Spectral gap of a quantum graph with 14 vertices and 16 wires

The wires are AB, AC, AJ, BC, BD, CK, DE, DG, EF, EH, FI, FL, GI, HI, HN of length 1; GM of length 3. The Hamiltonian is −d²/dx², with ψ continuous and outgoing slopes that add up to zero at each vertex, so λ₁ = 0. Bound the gap λ₂. How far does it fall when a wire is cut at its midpoint?

Bounds are rounded outwards (lower ones down, upper ones up). Percentages and ratios come from the printed bounds.

Cutting AJ, BD, CK, FL, GM or HN disconnects the graph, so rearrangement compares it only with an interval of the same length 18 (Nicaise): λ₂ ≥ π²/324 ≥ 0.0304.

From above, take ψ linear on each wire, with A = 11, B = 8, C = 11, D = 0, E = −4, F = −5, G = −4, H = −5, I = −5, J = 12, K = 12, L = −6, M = −9, N = −6.

wire | ℓ | ∫ψ′² | ∫ψ | ∫ψ²
AB | 1 | 9 | 19/2 | 91
AC | 1 | 0 | 11 | 121
AJ | 1 | 1 | 23/2 | 397/3
BC | 1 | 9 | 19/2 | 91
BD | 1 | 64 | 4 | 64/3
CK | 1 | 1 | 23/2 | 397/3
DE | 1 | 16 | −2 | 16/3
DG | 1 | 16 | −2 | 16/3
EF | 1 | 1 | −9/2 | 61/3
EH | 1 | 1 | −9/2 | 61/3
FI | 1 | 0 | −5 | 25
FL | 1 | 1 | −11/2 | 91/3
GI | 1 | 1 | −9/2 | 61/3
GM | 3 | 25/3 | −39/2 | 133
HI | 1 | 0 | −5 | 25
HN | 1 | 1 | −11/2 | 91/3
all | 18 | 388/3 | −1 | 2713/3

With its mean removed, λ₂ ≤ (388/3)/(2713/3 − (−1)²/18) = 2328/16277 ≤ 0.1431.

On all such functions, ∫ψ′² − 0.141∫ψ² has the diagonal (2.859, 2.859, 2.859, 2.859, 2.859, 2.859, 2.098, 2.859, 2.859, 0.953, 0.953, 0.953, 0.1923, 0.953) and the off-diagonals −1.0235 for ℓ = 1 and −0.4038 for ℓ = 3. Of its pivots 2.86, 2.49, 1.72, 2.25, 2.39, 2.42, 1.53, 2.31, 0.797, 0.184, −1.16, 0.350, 0.074, 0.012, one is negative, so these functions' gap exceeds 0.141. The rest of a general ψ vanishes at the vertices, adds its energy without a cross term, and costs at least π²/9. By Cauchy–Schwarz, 1/λ₂ ≤ 1/0.141 + 9/π², so λ₂ ≥ 0.1249. Dividing the wires into equal elements, the same two arguments give:

length | nodes | lower | upper | width/upper | time
1 | 16 | 0.1373 | 0.1393 | 1.4% | 2 ms
1/2 | 34 | 0.13760 | 0.13809 | 0.35% | 2 ms
1/4 | 70 | 0.13766 | 0.13779 | 0.094% | 4 ms
1/8 | 142 | 0.137684 | 0.137715 | 0.023% | 10 ms

On a wire of length ℓ, a solution of energy k² is fixed by its end values, which allows an exact count. The number of levels below k² is Σ⌊kℓ/π⌋ plus the number of negative Gaussian pivots of the vertex matrix with diagonal Σ cot kℓ and off-diagonals −1/sin kℓ.

Here every kℓ is below π, so only the pivots count.

k | pivots, A to N | count
0.37106 | 7.71, 6.72, 4.64, 6.07, 6.46, 6.53, 4.09, 6.22, 2.15, 0.508, −3.01, 0.959, 0.165, 0.00042 | 1
0.37107 | 7.71, 6.72, 4.64, 6.07, 6.46, 6.53, 4.09, 6.22, 2.15, 0.508, −3.01, 0.959, 0.165, −0.00031 | 2

The count alone gives 0.1376855 ≤ λ₂ ≤ 0.1376930, and its lower bound is 4.5 times the first one.

A cut only removes a constraint, so it cannot raise λ₂. The same count is repeated for each wire that lies on a loop.

cut | trial ψ at its vertices | new λ₂ ≥ | new λ₂ ≤ | change of midpoint
DE | 0, −4 | 0.086708 | 0.086709 | −37%
DG | 0, −4 | 0.080349 | 0.080351 | −42%
AB | 11, 8 | 0.10955 | 0.10956 | −20%
BC | 8, 11 | 0.10955 | 0.10956 | −20%
EF | −4, −5 | 0.12895 | 0.12896 | −6.3%
EH | −4, −5 | 0.12895 | 0.12896 | −6.3%
GI | −4, −5 | 0.11863 | 0.11864 | −14%
AC | 11, 11 | 0.13768 | 0.13769 | unresolved
FI | −5, −5 | 0.13761 | 0.13762 | −0.05%
HI | −5, −5 | 0.13761 | 0.13762 | −0.05%

Among these, the largest fall is 42%, for DG.